Weighted clusters for the spin-1 bilinear-biquadratic model on a partly triangle-decorated star lattice, J = (0.6, 1, 0.5), b = 0.8

Spins 1 sit on the infinite star lattice with an extra site joined to both ends of each bond of one kind. Its 2D cell has twelve sites (A1 to A6, B1 to B6), and A5(0,−1) is A5 shifted by (0,−1) cells. Each cell's 21 bonds form three symmetry classes:
class 1, J₁ = 0.6: A1–A2, A1–A3, A2–A3, A4–A5, A4–A6, A5–A6 (original bonds, making triangles)
class 2, J₂ = 1: A1–B1, A1–B4, A2–B1, A2–B2, A3–B2, A3–B4, A4–B3, A4–B5, A5–B3, A5–B6, A6–B5, A6–B6 (making hexagons)
class 3, J₃ = 0.5: A1–A5(0,−1), A2–A4, A3–A6(−1,0) (original bonds, making dimers)
H = Σ J [Sᵢ·Sⱼ + b (Sᵢ·Sⱼ)²] counts each bond once, with b = 0.8 and ħ = 1. Bound the ground-state energy per site, e.

Bounds are rounded outwards (lower ones down, upper ones up). Unless stated otherwise, gaps and percentages come from the printed numbers.

Let c₁, c₂, c₃ be the means of ⟨S·S⟩ over each class and q₁, q₂, q₃ those of ⟨(S·S)²⟩ over each class. Then e = 0.3 c₁ + c₂ + 0.125 c₃ + 0.24 q₁ + 0.8 q₂ + 0.1 q₃. One bond has S·S = −2, −1, 1 at total spin 0, 1, 2, with levels 0.72, −0.12, 1.08 in class 1; 1.2, −0.2, 1.8 in class 2; 0.6, −0.1, 0.9 in class 3. Term by term, e ≥ −(1/2) × 0.12 − 0.2 − (1/4) × 0.1 = −0.2850.

Any state bounds e from above. These repeat a unit along the given cell vectors, perhaps with commuting or disjoint gates on top, so that interval arithmetic can evaluate them on the infinite lattice.
optimized unit | repeated by | e ≤
24 unentangled spins | (1,0) (1,−2) | 1.0013
two 6-site clusters | (1,0) (0,1) | 0.3449
four 6-site clusters joined by six 3-site gates | (1,0) (1,−2) | 0.3400

For Anderson's cluster bound, spread one cell's total couplings, 3.6 for c₁, 12 for c₂, 1.5 for c₃, 2.88 for q₁, 9.6 for q₂ and 1.2 for q₃, over the matching terms in a cluster, to make an operator W. Averaged over its symmetry copies, ⟨W⟩ = 12e in the ground state, so e ≥ λ/12 for its lowest eigenvalue λ. The weights can be tuned, and other terms added with weights that cancel over equivalent places, since neither changes that average. These are five of 34 clusters tried with tuned weights, each the best trade-off of bound and simplicity in its size range, except IV, picked as a weaker contrast:
I, a class-2 bond with three of its four neighbours: A1, B1, A2, B4, A5(0,−1)
II, A1 with its five neighbours: A1, A5(0,−1), A2, A3, B1, B4
III, A1 with four of its five neighbours and three further sites: A1, A2, A3, B2, B1, B4, A4, A6(−1,0)
IV, a class-3 bond with four of its eight neighbours and two further sites: A1, A5(0,−1), A2, A3, A4(0,−1), A6(0,−1), B2, B5(0,−1)
V, a class-1 triangle with its six neighbours: A1, A2, A3, B1, B2, B4, A4, A5(0,−1), A6(−1,0)

The table has certified lower bounds on e, with the number of free weights in brackets. The gap is from a row's best bound to the best trial state's energy, relative to 1.1800, that state's depth below the infinite-temperature energy 1.52.
cluster | sites | bonds by class | equal weights | tuned weights | added pair terms | added four-site terms | gap | seconds
I | 5 | 1+3+1 | 0.1538 | 0.2699 (4) | 0.2710 (6) | 0.2717 (7) | 5.8% | 0.1
II | 6 | 3+4+1 | 0.2789 | 0.3191 (4) | none free | 0.3191 (5) | 1.8% | 0.2
III | 8 | 3+6+2 | 0.3265 | 0.3301 (6) | 0.3310 (14) | 0.3316 (57) | 0.71% | 5
IV | 8 | 6+4+1 | −0.0373 | 0.1879 (2) | none free | none free | 13% | 0.5
V | 9 | 3+6+3 | 0.3317 | none free | none free | not run | 0.70% | 0.7
The 6 sites of II beat the 8 of IV by 0.1312.

Number the sites of III from 1 to 8. Each row's terms share its weight evenly.
for | terms | equal weight | mean in a ground state of that W | tuned weight
c₁ | 1–2, 1–3 | 2.4 | −0.354 | 1.4
c₁ | 2–3 | 1.2 | −0.368 | 2.2
c₂ | 1–5, 1–6 | 4 | −0.855 | 0.8
c₂ | 2–4, 3–4 | 4 | −0.843 | 5.7
c₂ | 2–5, 3–6 | 4 | −0.827 | 5.5
c₃ | 2–7, 3–8 | 1.5 | −0.293 | 1.5
q₁ | 1–2, 1–3 | 1.92 | 1.239 | 1.28
q₁ | 2–3 | 0.96 | 1.245 | 1.6
q₂ | 1–5, 1–6 | 3.2 | 1.094 | 0.6
q₂ | 2–4, 3–4 | 3.2 | 1.099 | 3.9
q₂ | 2–5, 3–6 | 3.2 | 1.112 | 5.1
q₃ | 2–7, 3–8 | 1.2 | 1.327 | 1.2
Equal weights let c₂ be −0.855 on 1–5 but −0.827 on the equivalent 2–5. Tuning gives these two terms the weights 0.40 and 2.8, and both means become −0.844 in a mixture of the tuned W's lowest states. For total Sᶻ = 0, 1, 2, 3, 4, W's lowest levels are 3.9616, 3.9616, 3.9760, 5.3724, 5.6709, and no other sector goes below the least of them. With these rounded weights, interval Cholesky factorization proves W ≥ 3.9615, so e ≥ 0.3301.

That optimum still tells apart operators that the lattice makes equivalent. Added terms equalize the sets (a), (b) and (c) in turn, each the best of up to four tried, using three of the eight further free weights.
set | added terms | mean just before its turn | weight
(a) | S·S on 4–7, 4–8 | 0.032 | −0.12
(a) | S·S on 5–7, 6–8 | 0.133 | 0.12
(b) | (S·S)² on 4–7, 4–8 | 1.306 | −0.1
(b) | (S·S)² on 5–7, 6–8 | 1.342 | 0.1
(c) | (S·S)² on 4–5, 4–6 | 1.234 | −0.27
(c) | (S·S)² on 5–6 | 1.241 | 0.27
The twelve earlier weights are now 1.97, 1.63, 0.83, 6.33, 4.84, 1.5, 1.71, 1.17, 1.11, 4.76, 3.73, 1.2. With this rounding, W ≥ 3.9704, so e ≥ 0.3308, a gain of 0.0007. With unrounded weights, the three steps bring 66%, 23% and 11% of the gain. The table's 0.3310 comes from a separate certificate, with all 14 free weights tuned to seven decimals.

The best lower bound is the table's entry for V with equal weights, whose certificate isn't printed. So 0.3317 ≤ e ≤ 0.3400, which is 0.6613 to 0.6696 below the unentangled state's 1.0013. Diagonalizing 12 sites with periods (1,0) (0,1) gives an uncertified 0.3337.
uncertified mean | optimum of cluster V | best trial state | difference × coefficient in e
c₁ | −0.3606 | −0.3651 | −0.0014
c₂ | −0.8439 | −0.8459 | −0.0020
c₃ | −0.2120 | −0.0786 | 0.0167
q₁ | 1.2398 | 1.2347 | −0.0012
q₂ | 1.0992 | 1.0948 | −0.0035
q₃ | 1.3341 | 1.3295 | −0.0005
The last column adds up to 0.0081, which differs from cluster V's gap of 0.0083 owing to rounding.

Retuning cluster III, without added terms, at other values of b gives these bounds, beside some of its uncertified means:
b | e ≥ | q₁ | q₂ | q₃
0.2 | −0.7689 | 1.23 | 1.61 | 1.70
0.4 | −0.3671 | 1.28 | 1.31 | 1.55
0.6 | −0.0064 | 1.26 | 1.17 | 1.45
1 | 0.6524 | 1.22 | 1.06 | 1.28
1.2 | 0.9667 | 1.20 | 1.04 | 1.24
1.6 | 1.5818 | 1.17 | 1.02 | 1.18
Used as a trial state at another b, the original ground state has energy e + (0.3 q₁ + q₂ + 0.125 q₃)(b − 0.8), which can't be below that row's bound. Since e ≤ 0.3400, b = 1.2 gives 0.3 q₁ + q₂ + 0.125 q₃ ≥ (0.9667 − 0.3400)/0.4 ≥ 1.566 and b = 0.6 gives 0.3 q₁ + q₂ + 0.125 q₃ ≤ (−0.0064 − 0.3400)/(−0.2) ≤ 1.732.